Euler–Rayleigh sums for a confined well in three dimensions

(a) A particle in three dimensions is kept in r < 1, with ψ = 0 at r = 1. It has H = p² − λv, with ħ = 1 and v = 1 + 3r. Enclose the coupling λ₁ above which it has a negative level. Also bound the next such coupling λ₂ with the same symmetry.
(b) As in (a), with v = 1 + 3r².
(c) As in (a), with v = 1 + 3r⁴.

Bounds are rounded outwards (lower ones down, upper ones up). Gaps and percentages come from the rounded numbers as printed.

(a) The lowest state f is radial. Here ∇²f = f″ + 2f′/r, with weight r². The wall sets f(1) = 0. The regular solution of −∇²f = λvf is Σ(−λ)ᵏfₖ, with f₀ = 1, and each rⁿ in vfₖ puts rⁿ⁺²/((n + 2)(n + 3)) into fₖ₊₁. With cₖ = fₖ(1), Σ(−λ)ᵏcₖ is entire of order ½ and equals Π(1 − λ/λⱼ). Newton's identities give sₖ = Σλⱼ⁻ᵏ, and sₖ^(−1/k) < λ₁ < sₖ₋₁/sₖ.

Order 1:
  f₁ = r²/6 + r³/4
  c₁ = 1/6 + 1/4 = 5/12
  s₁ = c₁ = 5/12
so λ₁ ≥ 2.4.

Order 2:
  f₂ = r⁴/120 + r⁵/40 + r⁶/56
  c₂ = 1/120 + 1/40 + 1/56 = 43/840
  s₂ = c₁s₁ − 2c₂ = 25/144 − 43/420 = 359/5040
so λ₁ ≥ 3.74 and λ₁ ≤ 5.85.

Order 3:
  f₃ = r⁶/5040 + r⁷/1120 + 13r⁸/10080 + r⁹/1680
  c₃ = 1/5040 + 1/1120 + 13/10080 + 1/1680 = 1/336
  s₃ = c₁s₂ − c₂s₁ + 3c₃ = 359/12096 − 43/2016 + 1/112 = 209/12096
so λ₁ ≥ 3.868 and λ₁ ≤ 4.123.

Order 4:
  f₄ = r⁸/362880 + r⁹/60480 + r¹⁰/27720 + r¹¹/29568 + r¹²/87360
  c₄ = 1/362880 + 1/60480 + 1/27720 + 1/29568 + 1/87360 = 373/3706560
  s₄ = c₁s₃ − c₂s₂ + c₃s₁ − 4c₄ = 1045/145152 − 15437/4233600 + 5/4032 − 373/926640 = 5316173/1210809600
so λ₁ ≥ 3.8848 and λ₁ ≤ 3.9354.

So 3.8848 ≤ λ₁ ≤ 3.9354, a gap of 1.3% of λ₁ itself. Numerically (uncertified) λ₁ ≈ 3.88828. On the same scale the lower bounds 2.4000, 3.7400, 3.8680 and 3.8848 miss it by 38%, 3.8%, 0.52% and 0.089%, and the upper bounds 5.8500, 4.1230 and 3.9354 by 50%, 6.0% and 1.2%.

Removing the first term from s₂, which works best, gives λ₂ ≥ (359/5040 − 1/3.9354²)^(−1/2) ≥ 12.2, against about 16.1 (uncertified).

(b) Order 1:
  f₁ = r²/6 + 3r⁴/20
  c₁ = 1/6 + 3/20 = 19/60
  s₁ = c₁ = 19/60
so λ₁ ≥ 3.15.

Order 2:
  f₂ = r⁴/120 + 13r⁶/840 + r⁸/160
  c₂ = 1/120 + 13/840 + 1/160 = 101/3360
  s₂ = c₁s₁ − 2c₂ = 361/3600 − 101/1680 = 253/6300
so λ₁ ≥ 4.99 and λ₁ ≤ 7.89.

Order 3:
  f₃ = r⁶/5040 + 17r⁸/30240 + 59r¹⁰/123200 + r¹²/8320
  c₃ = 1/5040 + 17/30240 + 59/123200 + 1/8320 = 16799/12355200
  s₃ = c₁s₂ − c₂s₁ + 3c₃ = 4807/378000 − 1919/201600 + 16799/4118400 = 98339/13513500
so λ₁ ≥ 5.16 and λ₁ ≤ 5.519.

So 5.160 ≤ λ₁ ≤ 5.519, a gap of 6.9% of λ₁ itself. Numerically (uncertified) λ₁ ≈ 5.1895. On the same scale the lower bounds 3.150, 4.990 and 5.160 miss it by 39%, 3.8% and 0.57%, and the upper bounds 7.890 and 5.519 by 52% and 6.3%.

Removing the first term from s₂, which works best, gives λ₂ ≥ (253/6300 − 1/5.519²)^(−1/2) ≥ 11.6, against about 20.9 (uncertified).

(c) Order 1:
  f₁ = r²/6 + r⁶/14
  c₁ = 1/6 + 1/14 = 5/21
  s₁ = c₁ = 5/21
so λ₁ ≥ 4.2.

Order 2:
  f₂ = r⁴/120 + r⁸/126 + r¹²/728
  c₂ = 1/120 + 1/126 + 1/728 = 289/16380
  s₂ = c₁s₁ − 2c₂ = 25/441 − 289/8190 = 409/19110
so λ₁ ≥ 6.83 and λ₁ ≤ 11.13.

Order 3:
  f₃ = r⁶/5040 + 83r¹⁰/277200 + 11r¹⁴/91728 + r¹⁸/82992
  c₃ = 1/5040 + 83/277200 + 11/91728 + 1/82992 = 75463/119819700
  s₃ = c₁s₂ − c₂s₁ + 3c₃ = 409/80262 − 289/68796 + 75463/39939900 = 1751536/629053425
so λ₁ ≥ 7.108 and λ₁ ≤ 7.687.

So 7.108 ≤ λ₁ ≤ 7.687, a gap of 8.1% of λ₁ itself. Numerically (uncertified) λ₁ ≈ 7.1603. On the same scale the lower bounds 4.200, 6.830 and 7.108 miss it by 41%, 4.6% and 0.73%, and the upper bounds 11.130 and 7.687 by 55% and 7.4%.

Removing the first term from s₂, which works best, gives λ₂ ≥ (409/19110 − 1/7.687²)^(−1/2) ≥ 14.9, against about 26.4 (uncertified).